Barta's bound for the Heisenberg model on a 15-site fragment of the square lattice

For 15 spins 1/2, H = Σ Sᵢ·Sⱼ over 20 bonds: the path 9–10–…–13, 1–4, 2–3, 2–5, 3–4, 3–6, 4–7, 5–6, 5–10, 6–7, 6–11, 7–8, 7–12, 8–13, 11–14, 12–15, 14–15. Bound the lowest energy E with total Sᶻ = 1/2, and the step from E to the lowest energy with Sᶻ = 3/2.

Bounds are rounded outwards (lower ones down, upper ones up) unless marked “about”. Errors and the step's range come from the printed bounds.

Rotating the sublattice {2,4,6,8,10,12,14} by π about z (Marshall) makes every exchange element −1/2, so E ≥ min Hψ/ψ for any ψ > 0 on the 6435 configurations with 7 spins down. By Lieb–Mattis the ground state has spin (8 − 7)/2 = 1/2, so E is its energy. If a counts antiparallel bonds, ψ = 1 has Hψ/ψ = 5 − a. As a is at most 20 and averages 20×2×7×8/(15×14) = 32/3, −15 ≤ E ≤ −5.666.

Take ψ = tᵃ with t = 1.28. Exchanging an antiparallel bond's spins adds −½t^(the change in a) to the diagonal energy. The worst configuration at each a:
a | configurations | down spins of the worst | Hψ/ψ
20 | 1 | {2,4,6,8,10,12,14} | −5 − ½(4t⁻² + 2t⁻³ + 6t⁻⁴ + 4t⁻⁵ + 4t⁻⁶) ≥ −8.852
19 | 2 | {1,3,5,7,11,13,15} | −4.5 − ½(4t⁻² + 3t⁻³ + 5t⁻⁴ + 3t⁻⁵ + 4t⁻⁶) ≥ −8.259
18 | 6 | {2,4,6,8,9,12,14} | −4 − ½(t² + t⁻¹ + 4t⁻² + 2t⁻³ + 6t⁻⁴ + 2t⁻⁵ + 2t⁻⁶) ≥ −8.544
17 | 20 | {4,5,6,8,9,12,14} | −3.5 − ½(t + 2 + t⁻¹ + 6t⁻² + 5t⁻⁴ + t⁻⁵ + t⁻⁶) ≥ −8.553
16 | 66 | {3,4,5,8,10,12,14} | −3 − ½(2t + 2 + 4t⁻¹ + 4t⁻² + 4t⁻⁴) ≥ −8.809
15 | 148 | {2,3,4,8,10,12,14} | −2.5 − ½(t⁵ + t + 1 + t⁻¹ + 6t⁻² + t⁻³ + 4t⁻⁴) ≥ −8.564
14 | 294 | {2,4,7,8,10,12,14} | −2 − ½(t⁶ + 3 + 2t⁻¹ + 7t⁻² + t⁻³) ≥ −8.855
13 | 662 | {4,5,6,7,9,13,14} | −1.5 − ½(2t² + 2t + 8 + t⁻²) ≥ −8.724
12 | 911 | {2,4,7,8,10,11,14} | −1 − ½(6t² + 4 + 2t⁻¹) ≥ −8.697
11 | 1210 | {4…9,14} | −0.5 − ½(t⁶ + 2t² + 2t + 6) ≥ −8.618
10 | 1296 | {1,2,10…14} | −½(t⁶ + t⁴ + 2t² + t + 4 + t⁻¹) ≥ −8.211
9 | 904 | {3,4,6,7,8,9,14} | 0.5 − ½(t⁶ + 2t³ + 4t² + 2) ≥ −8.073
8 | 535 | {5,6,7,8,10,11,12} | 1 − ½(2t⁵ + t⁴ + t³ + 2t² + 2) ≥ −7.466
7 | 272 | {2,5,8,9,10,13,15} | 1.5 − ½(2t⁵ + t⁴ + t³ + t² + 2) ≥ −6.146
6 | 80 | {1,2,5,8,9,10,13} | 2 − ½(2t⁵ + 2t⁴ + t³ + t²) ≥ −5.989
5 | 22 | {2…8} | 2.5 − ½(2t⁶ + t⁴ + 2t²) ≥ −4.879
4 | 6 | {1,4,7,8,12,13,15} | 3 − ½(2t⁶ + t⁴ + t²) ≥ −3.560
So E ≥ −8.855. Raising t worsens the row a = 14, and lowering it a = 20. Numerically, those values of a hold 15% and 11% of the true state's weight.

For comparison, H is the sum of the stars of 2, 3 and 4 bonds around {2,4,6,8,10,12,14}, with the minima −(2 + 2)/4, −(3 + 2)/4 and −(4 + 2)/4, so E ≥ −3×1 − 2×1.25 − 2×1.5 = −8.5.

The eigenvector certifies −7.77198 ≤ E ≤ −7.77197. Barta's and Rayleigh's bounds, each optimized, with parameters counted after symmetry and errors relative to that upper end:
  tᵃ (1 parameter): −8.854 (14%) and −7.304 (6.0%)
  a factor per bond and site (18 parameters, 0.3 s): −8.361 (7.6%) and −7.572 (2.6%)
  + pairs at distance 2 (35 parameters, 0.4 s): −8.213 (5.7%) and −7.688 (1.1%)
  + all pairs (56 parameters, 1 s): −8.101 (4.2%) and −7.724 (0.62%)
Rayleigh's best t is about 1.415, and at its unrounded value Barta's bound is about −11.3.

With 6 spins down, such functions give [−7.504, −7.11]. So by them alone the step lies between −7.504 + 7.724 = 0.22 and −7.11 + 8.101 = 0.991. That sector's eigenvector certifies [−7.13948, −7.13947], and the two eigenvectors narrow the difference to [0.63249, 0.63251].